Bounds on the spread of a π₁ hole in 1,2,3-triazine

1,2,3-Triazine, C₃H₃N₃, is the planar ring N–N–N–CH–CH–CH, numbered 1 to 6 in that order. The ring atoms lie on a circle in the yz plane, with z pointing from its centre to N2 and numbers increasing from +z towards +y, and outside bonds are radial. Its bonds, and their symmetric copies, are N1–N2 = 1.32, N3–C4 = 1.33, C4–C5 = 1.39 and C–H = 1.09 Å. Ĥ is the Coulomb Hamiltonian of 6 π electrons (36 more are frozen) in 6 orbitals: π₁² π₂² π₃² of Hartree–Fock (RHF) in cc-pVDZ, and the 3 virtual π combinations closest to the STO-3G space. Its rounded integrals define a finite-basis problem, not the continuum one. Energies are in eV, with totals counted from E(RHF) = −278.631 Eh. The Fock levels are π₁ −16.67 (27% on N2), π₂ −11.85 (30% each on N1 and N3), π₃ −11.27 (41% on C5), π₄ 4.14 (38% on N2), π₅ 4.69 (30% each on C4 and C6) and π₆ 10.77 (22% on C5). Percentages are uncertified weights of orbitals on atoms and, below, of vectors in excitations i → a of the RHF determinant (only the largest are listed).

ψ is the lowest of 95 ¹A₁ states (in C₂v). An electron is suddenly removed from π₁. Bound the probability F(t) that the ion is left less than t above ψ, from k Lanczos steps on the normalized hole state. Their diagonal and off-diagonal elements a_k and b_k are fixed by its first 2k energy moments (ψ comes from an untimed, verified diagonalization). Bounds are rounded outwards. Widths are taken from the printed bounds; other table entries, intermediate steps and diagnostics use unrounded values.

The π₁ spin orbital has occupation 0.9758, and its hole spreads over 108 ²B₁ states with mean a₁ = 17.215, against Koopmans' 16.67. The variance, b₁² = 3.313², is 30% π₂ π₃ → π₅, 24% π₂² → π₄ and 18% π₃² → π₄. By Cantelli, F(13) ≤ 3.313²/(3.313² + 4.215²) ≈ 0.382 and F(25) ≥ 7.785²/(3.313² + 7.785²) ≈ 0.846.

With a₂ = 22.639 and b₂ = 6.711, the orthonormal polynomials at t = 19 are p₁ = 1.785/3.313 = 0.5388 and p₂ = (−3.639×0.5388 − 3.313)/6.711 = −0.7858. So a line at 19 can hold at most 1/(1 + 0.5388² + 0.7858²) ≈ 0.525. It does so when the Lanczos matrix is extended to 3×3 with the diagonal element 19 − 6.711×0.5388/(−0.7858) ≈ 23.6, which gives the rounded weights 0.4448 at 14.2, 0.5242 at 19 and 0.0310 at 30.3. By the Chebyshev–Markov–Stieltjes inequalities, its weight below t, without and with that line, encloses the true one: F(19) is in [0.444, 0.969]. No gap is needed.

The chain goes on with (a, b) = (35.1, 6.6), (42.0, 12.5), …, and 32 steps take 2 ms. The table bounds F(t), and its last row the most that any cell of a fine partition of the energy axis can hold:
t | k = 1 | k = 2 | k = 4 | k = 8 | k = 16 | k = 32
13 | [0, 0.382] | [0, 0.228] | [0, 0.017] | [0, 0.002] | [0, 0.001] | [0, 0.001]
15 | [0, 0.692] | [0, 0.659] | [0, 0.642] | [0, 0.598] | [0, 0.037] | [0, 0.001]
16 | [0, 0.882] | [0.001, 0.870] | [0.456, 0.707] | [0.628, 0.679] | [0.669, 0.670] | [0.669, 0.670]
17 | [0, 0.996] | [0.093, 0.930] | [0.596, 0.717] | [0.656, 0.683] | [0.669, 0.671] | [0.669, 0.670]
18 | [0.053, 1] | [0.280, 0.953] | [0.633, 0.735] | [0.662, 0.691] | [0.669, 0.677] | [0.675, 0.676]
19 | [0.224, 1] | [0.444, 0.969] | [0.649, 0.769] | [0.665, 0.708] | [0.673, 0.680] | [0.675, 0.676]
21 | [0.566, 1] | [0.646, 0.992] | [0.667, 0.969] | [0.670, 0.951] | [0.675, 0.833] | [0.677, 0.678]
25 | [0.846, 1] | [0.849, 1] | [0.962, 0.997] | [0.975, 0.994] | [0.979, 0.993] | [0.982, 0.985]
any one line | ≤ 1 | ≤ 0.89 | ≤ 0.69 | ≤ 0.68 | ≤ 0.67 | ≤ 0.67

Diagonalization (uncertified) finds the main lines 0.67 at 15.06 (65% π₁ hole), 0.29 at 21.18 (21% π₂ π₃ → π₅), 0.0088 at 21.91 (24% π₃² → π₆) and 0.0095 at 25.41 (54% π₁ π₂ → π₅). By k = 32, at least 33% of the π₁ hole is provably outside its strongest line.

For each hole, the same bounds on F at a window's two ends bound the weight in it:
hole | occupation | a₁ | b₁ | k | heaviest Ritz line | window | weight in it
π₁ | 0.976 | 17.22 | 3.31 | 32 | 0.669 at 15.06 | 13 to 17 | [0.669, 0.670]
π₂ | 0.956 | 12.76 | 3.39 | 32 | 0.918 at 11.81 | 10 to 14 | [0.918, 0.919]
π₃ | 0.953 | 12.14 | 3.01 | 32 | 0.943 at 11.44 | 9 to 13 | [0.942, 0.943]